A wire network of eight cells at flux 3/10 per square

1 · · · ·
1 2 3 4 5
6 6 3 7 ·
8 3 3 · ·

Equal digits mark the unit squares of one cell, and thin wires follow the cells' outlines. With f = 3/10 flux quanta per square, bound the lowest eigenvalue λ of (−i d/ds − a)², where a is the vector potential along a wire and junctions are Kirchhoff. In a superconductor, λ sets the Little–Parks shift of Tc.

Bounds are rounded outwards (lower ones down, upper ones up). Percentages come from the printed bounds.

From the picture's lower left corner, the junctions are at A(1, 3), B(2, 3), C(3, 3), D(4, 3), E(0, 2), F(1, 2), G(2, 2), H(3, 2), I(4, 2), J(0, 1), K(1, 1), L(3, 1), M(1, 0). A ring of length P whose flux is δ from an integer costs at least (2πδ/P)². Share out each wire's kinetic energy among rings:

cells enclosed | wires | P | flux | level | share | share×level ≥
1 | AE AF EF | 6 | 3/5 | 4π²/225 | 1/3 | 0.0584
2 | AB AF BG FG | 4 | 3/10 | 9π²/400 | 1/6 | 0.0370
5 | DI DI′ | 4 | 3/10 | 9π²/400 | 1/6 | 0.0370
6 | EF EJ FG GK JK | 6 | 3/5 | 4π²/225 | 1/6 | 0.0292
7 | HI HL IL | 4 | 3/10 | 9π²/400 | 1/6 | 0.0370
8 | JK JM KM | 4 | 3/10 | 9π²/400 | 1/3 | 0.0740
3, 4 | BC BG CD DI GK HI HL KM LM | 12 | 3/2 | π²/144 | 1/3 | 0.0228
3, 7 | BC BG CH GK HI IL KM LM | 12 | 3/2 | π²/144 | 1/3 | 0.0228
4, 5 | CD CH DI′ HI | 6 | 3/5 | 4π²/225 | 1/6 | 0.0292
4, 7 | CD CH DI HL IL | 6 | 3/5 | 4π²/225 | 1/6 | 0.0292
1, 2, 6 | AB AE BG EJ GK JK | 10 | 3/2 | π²/100 | 1/6 | 0.0164
2, 3, 6, 8 | AB AF BC CH EF EJ HL JM LM | 12 | 12/5 | π²/225 | 1/3 | 0.0146

No wire's shares may exceed 1 in all, and each wire collects share×level from every ring through it. The phase θ is for later.

wire | cells beside it | ℓ | θ = 2πf∫x dy | share used | cost per probability
AB | 2 | 1 | 0 | 2/3 | 0.0370 + 0.0164 + 0.0146 = 0.0680
AE | 1 | 4 | 3π/5 | 1/2 | 0.0584 + 0.0164 = 0.0748
AF | 1, 2 | 1 | −3π/5 | 5/6 | 0.0584 + 0.0370 + 0.0146 = 0.1100
BC | 3 | 1 | 0 | 1 | 0.0228 + 0.0228 + 0.0146 = 0.0602
BG | 2, 3 | 1 | −6π/5 | 1 | 0.0370 + 0.0228 + 0.0228 + 0.0164 = 0.0990
CD | 4 | 1 | 0 | 2/3 | 0.0228 + 0.0292 + 0.0292 = 0.0812
CH | 3, 4 | 1 | −9π/5 | 1 | 0.0228 + 0.0292 + 0.0292 + 0.0146 = 0.0958
DI | 4, 5 | 1 | −12π/5 | 2/3 | 0.0370 + 0.0228 + 0.0292 = 0.0890
DI′ | 5 | 3 | −3π | 1/3 | 0.0370 + 0.0292 = 0.0662
EF | 1, 6 | 1 | 0 | 5/6 | 0.0584 + 0.0292 + 0.0146 = 0.1022
EJ | 6 | 1 | 0 | 2/3 | 0.0292 + 0.0164 + 0.0146 = 0.0602
FG | 2, 6 | 1 | 0 | 1/3 | 0.0370 + 0.0292 = 0.0662
GK | 3, 6 | 2 | −6π/5 | 1 | 0.0292 + 0.0228 + 0.0228 + 0.0164 = 0.0912
HI | 4, 7 | 1 | 0 | 1 | 0.0370 + 0.0228 + 0.0228 + 0.0292 = 0.1118
HL | 3, 7 | 1 | −9π/5 | 1 | 0.0370 + 0.0228 + 0.0292 + 0.0146 = 0.1036
IL | 7 | 2 | −12π/5 | 2/3 | 0.0370 + 0.0228 + 0.0292 = 0.0890
JK | 6, 8 | 1 | 0 | 2/3 | 0.0292 + 0.0740 + 0.0164 = 0.1196
JM | 8 | 2 | 0 | 2/3 | 0.0740 + 0.0146 = 0.0886
KM | 3, 8 | 1 | −3π/5 | 1 | 0.0740 + 0.0228 + 0.0228 = 0.1196
LM | 3 | 3 | −9π/5 | 1 | 0.0228 + 0.0228 + 0.0146 = 0.0602

The cheapest wire bounds the whole, so λ ≥ 0.0602, set by BC, EJ and LM. From above, London's trial state has constant modulus. If its phase winds (1, 0, 1, 0, 0, 1, 0, 0) times around the cells, its loop currents 2πj obey Kirchhoff's equations, with lengths as resistances and winding − flux as the source:

6j₁ − j₂ − j₆ = 1 − 3/5
−j₁ + 4j₂ − j₃ − j₆ = −3/10
−j₂ + 10j₃ − j₄ − 2j₆ − j₇ − j₈ = 1 − 6/5
−j₃ + 4j₄ − j₅ − j₇ = −3/10
−j₄ + 4j₅ = −3/10
−j₁ − j₂ − 2j₃ + 6j₆ − j₈ = 1 − 3/5
−j₃ − j₄ + 4j₇ = −3/10
−j₃ − j₆ + 4j₈ = −3/10

Thus j ≈ (0.0616, −0.0647, −0.0550, −0.1482, −0.1121, 0.0345, −0.1258, −0.0801), and Σj×(right side) ≈ 0.2087. Times 4π², over the total length 30, this gives λ ≤ 0.2747. The windings (1, 0, 1, 1, 0, 1, 0, 0) give the next-lowest value, 0.2829.

Solving on each wire gives an exact count. The levels below k² number Σ⌊kℓ/π⌋ plus the negative pivots of the Hermitian matrix with diagonal Σ cot kℓ and off-diagonals −Σexp(iθ)/sin kℓ.

Here every kℓ is below π, so only the pivots count.

k | pivots, A to M | count
0.442 | 4.03, 4.98, 5.24, 3.43, 3.68, 3.67, 2.11, 4.70, 3.02, 2.78, 2.99, 1.64, 0.0013 | 0
0.4421 | 4.03, 4.98, 5.24, 3.43, 3.68, 3.67, 2.10, 4.70, 3.02, 2.78, 2.99, 1.64, −0.0012 | 1

The count gives 0.195364 ≤ λ ≤ 0.195453. The rings reach 31% of that upper bound, and London's exceeds it by 41%.

The three methods at this and other fields:

flux f | rings' bound, best shares | λ | London's bound | windings
1/12 | 0.0311 | 0.0628 to 0.0629 | 0.0709 | (0, 0, 1, 0, 0, 0, 0, 0)
1/6 | 0.0487 | 0.119 to 0.120 | 0.159 | (0, 0, 1, 0, 0, 0, 0, 0)
1/4 | 0.0629 | 0.183 to 0.184 | 0.233 | (0, 0, 1, 0, 0, 1, 0, 0)
3/10 | 0.0616 | 0.195364 to 0.195453 | 0.275 | (1, 0, 1, 0, 0, 1, 0, 0)
1/3 | 0.0392 | 0.190 to 0.191 | 0.282 | (1, 0, 1, 1, 0, 1, 0, 0)
5/12 | 0.0491 | 0.172 to 0.173 | 0.287 | (1, 0, 2, 1, 0, 1, 0, 0)
1/2 | 0.0685 | 0.182 to 0.183 | 0.357 | (1, 0, 2, 0, 1, 1, 1, 1)